The spin of five strongly repelling electrons on a six-site cluster with 10 bonds

The six sites have one orbital each, and the 10 bonds are 1–2–3–4–5–6, 1–5, 1–6, 2–4, 2–5 and 2–6. The Hamiltonian is H = −t Σ hᵢⱼ + U Σ nᵢ↑nᵢ↓, where hᵢⱼ = Σσ (c†ᵢσ cⱼσ + h.c.) hops along a bond. Here t = −1, so energies are in units of |t|.

This finite Hubbard model holds five electrons, and E(S) is its lowest energy with total spin S. Which spin does the ground state have at large U, and from which U on can that be proved?

Each U that suffices for the proof is rounded up, as are bounds marked ≤, and any U up to which a trial state wins is rounded down. Ratios and percentages come from the printed numbers.

The one-electron levels are −1.69897, −1.51105, −1, −0.40715, 1.08275 and 3.53442. The fully polarized state fills the lowest five, for an energy of −3.5344 at any U. There is one hole, and the product of the matrix elements −t is positive around every loop, so Nagaoka's theorem puts that state among the lowest at U = ∞. Let T be the hopping, P project on states with no doubly occupied site, and Q = 1 − P. At U = ∞ only PTP is left.

S | multiplets in P | in Q | lowest of T | lowest of PTP
1/2 | 30 | 180 | −7.4200 | −3.3069
3/2 | 24 | 60 | −6.3161 | −3.4484
5/2 | 6 | 0 | −3.5344 | −3.5344

The sextet wins at U = ∞, and since that state feels no repulsion, its energy E* ≈ −3.5344 is an upper bound at every U. For another spin, let γ be the height of PTP above E*, and κ the depth of T below E*, so that Q(H − E*)Q ≥ U − κ. With B = QTP, the Schur complement shows that this spin lies above E* once U > κ + ‖B(PTP − E*)⁻¹B†‖, and more crudely once U > κ + ‖B‖²/γ. For S = 3/2 the crude value is about 2.7817 + 15.46/0.0860. Keeping all of QHQ gives the exact U at which the spin passes E*. Each value is rounded up and verified (0.05 s in all), and covers every larger U.

S | κ | γ | ‖B‖² | U that suffices: crude | with the resolvent | with all of QHQ
1/2 | 3.8856 | 0.2275 | 19.85 | 91.2 | 36.8 | 31.8
3/2 | 2.7817 | 0.0860 | 15.46 | 183 | 48.1 | 44.2

So the ground state is a sextet for every U ≥ 44.2. The crude test asks for 4.1 times that, and the resolvent for 1.09 times. Trial states show where full polarization fails. Moving the top electron to the lowest orbital with its spin reversed gains 2.7817, and costs U times the double occupancy Σ⟨nᵢ↑⟩⟨nᵢ↓⟩ = 2×0.677×0.098 + 0.706×0.083 + 0.583×0.036 + 0.606×0.372 + 0.751×0.313 ≈ 0.673. A Gutzwiller factor g on the doubly occupied amplitudes trades one for the other.

g | ⟨T⟩ − E* ≤ | double occupancy ≤ | beats E* for U <
1 | −2.7817 | 0.67271 | 4.13
0.7 | −2.6134 | 0.50178 | 5.20
0.5 | −2.1618 | 0.33944 | 6.36
0.3 | −1.2295 | 0.15611 | 7.87
0.2 | −0.5619 | 0.07597 | 7.39
0.1 | 0.1975 | 0.02014 | never

The best state with one reversed spin beats E* up to U = 44.1. The threshold for full polarization therefore lies between 44.1 and 44.2. The table's best Gutzwiller state gets to 18% of the latter. Uncertified values of E(S) − E*, for the spins that depend on U, are:

U | S = 1/2 | S = 3/2
1 | −3.020 | −2.163
2 | −2.357 | −1.662
5 | −1.206 | −0.798
10 | −0.510 | −0.322
20 | −0.136 | −0.107
50 | 0.084 | 0.010
100 | 0.156 | 0.048

Other electron numbers N < 6 go the same way.

N | E* | other S | κ | γ | ‖B‖² | U with the resolvent | with all of QHQ
2 | −3.2100 (S = 1) | 0 | 0.1879 | 0.2025 | 14.86 | 4.58 | 1.18
3 | −4.2100 (S = 3/2) | 1/2 | 0.6990 | 0.4309 | 16.06 | 7.35 | 3.73
4 | −4.6172 (S = 2) | 0 | 1.8028 | 0.4370 | 20.62 | 11.3 | 6.75
4 | the same | 1 | 1.2918 | 0.1417 | 16.10 | 21.2 | 17.6